Effective mass along ∇y from the ground state's density, in a base-centred monoclinic lattice with space group C2/m

In the infinite continuum, H = −∇² + (∇²√ρ)/√ρ has ground state √ρ, where

ρ = 1 − 0.5 C₁ + 0.35 C₂
C₁ = cos x cos y
C₂ = cos z

The coordinates are the phases of the reciprocal basis vectors, in which ∇² = ∂x² + 0.5∂x∂z + 0.75∂y² + 2∂z². For small k along ∇y the lowest band is φ|k|². Bound φ = m/m*, which is also a mean-field condensate's superfluid fraction at this density.

Bounds are rounded outwards (lower ones down, upper ones up). Percentages come from the printed numbers.

For periodic u, the state √ρ exp(iκ(y + u)) has energy κ²J, where J = ⟨ρ|∇(y + u)|²⟩ is a mean over the cell. The best u is exact to order κ², so φ = min J/0.75. Term by term, 0.15 ≤ ρ ≤ 1.85, so φ ≥ 0.15. By Cauchy–Schwarz, any conserved current also gives a lower bound. A uniform one gives φ ≥ 1/⟨1/ρ⟩ ≥ 0.83, and straight streamlines (Leggett) the mean of each line's harmonic mean, φ ≥ 0.92. At fixed y, ρ averages to 1, so no u(y) improves on φ ≤ 1.

Any u has a residual r = ∇·ρ∇(y + u), and correcting it would lower J by exactly ⟨r (−∇·ρ∇)⁻¹ r⟩. Replacing ρ there by its extremes puts the minimum between J − R/0.15 and J − R/1.85, where R = ⟨r (−∇²)⁻¹ r⟩. These five waves are needed, with −∇²f = tf:

wave | t | mean square
f₁ = cos x sin y | 1.75 | 1/4
f₂ = sin 2y | 3 | 1/2
f₃ = cos(x − z) sin y | 3.25 | 1/4
f₄ = cos(x + z) sin y | 4.25 | 1/4
f₅ = cos 2x sin 2y | 7 | 1/4

∇y·∇C₁ = −0.75 f₁ and ∇y·∇C₂ = 0. So u = 0 has r = 0.375 f₁ and R = 0.375²×(1/4)/1.75 ≈ 0.02009, giving 0.821 ≤ φ ≤ 0.986, which gains nothing from below. Next vary u in f₁.

−∇·(C₁∇f₁) = (3/8) f₂ + (7/8) f₅
−∇·(C₂∇f₁) = (3/4) f₃ + f₄

With coefficient c₁, J = 0.75 − 0.1875 c₁ + 0.4375 c₁². Near its minimum, u = 0.21 f₁ has J ≈ 0.72992 and
r = 0.0075 f₁ + 0.039375 f₂ − 0.055125 f₃ − 0.0735 f₄ + 0.091875 f₅.
Then R ≈ 0.00112 (its largest parts being 28% from f₄, 27% from f₅ and 23% from f₂), so 0.9632 ≤ φ ≤ 0.9725. The best u has the symmetry of ∇y·∇ρ, and all such waves up to a cutoff give:

symmetrized waves in u | J/0.75 ≤ | φ ≥ | φ ≤ | width/(1 − φ) | time
1 with t ≤ 1.75 | 0.9733 | 0.9629 | 0.9724 | 33% | 1 ms
3 with t ≤ 3.25 | 0.9726 | 0.9661 | 0.9720 | 21% | 3 ms
7 with t ≤ 7.75 | 0.97148 | 0.97063 | 0.97141 | 2.7% | 0.8 ms
16 with t ≤ 11 | 0.97133 | 0.97115 | 0.97132 | 0.59% | 1 ms
37 with t ≤ 20.75 | 0.971294 | 0.971269 | 0.971292 | 0.080% | 1 ms
83 with t ≤ 35 | 0.9712876 | 0.9712850 | 0.9712874 | 0.0084% | 1 ms
186 with t ≤ 59 | 0.97128696 | 0.97128681 | 0.97128694 | 0.00045% | 3 ms

So 1.02956187 ≤ m*/m ≤ 1.02956201. Second order in ρ − 1 gives 1 − 0.02009/0.75, which is provably too high, by about 6.7% of 1 − φ. Along ∇x, φ lies in [0.9593, 0.9594], so that direction is heavier. Along ∇z, φ lies in [0.9324, 0.9325], so that direction is heavier.

Changing the modulation gives:

ρ | second order | certified φ
1 − 0.25 C₁ + 0.175 C₂ | 0.9933 | [0.9932, 0.9933]
1 + 0.35 C₂ | 1 | 1
1 − 0.5 C₁ | 0.9732 | [0.9723, 0.9724]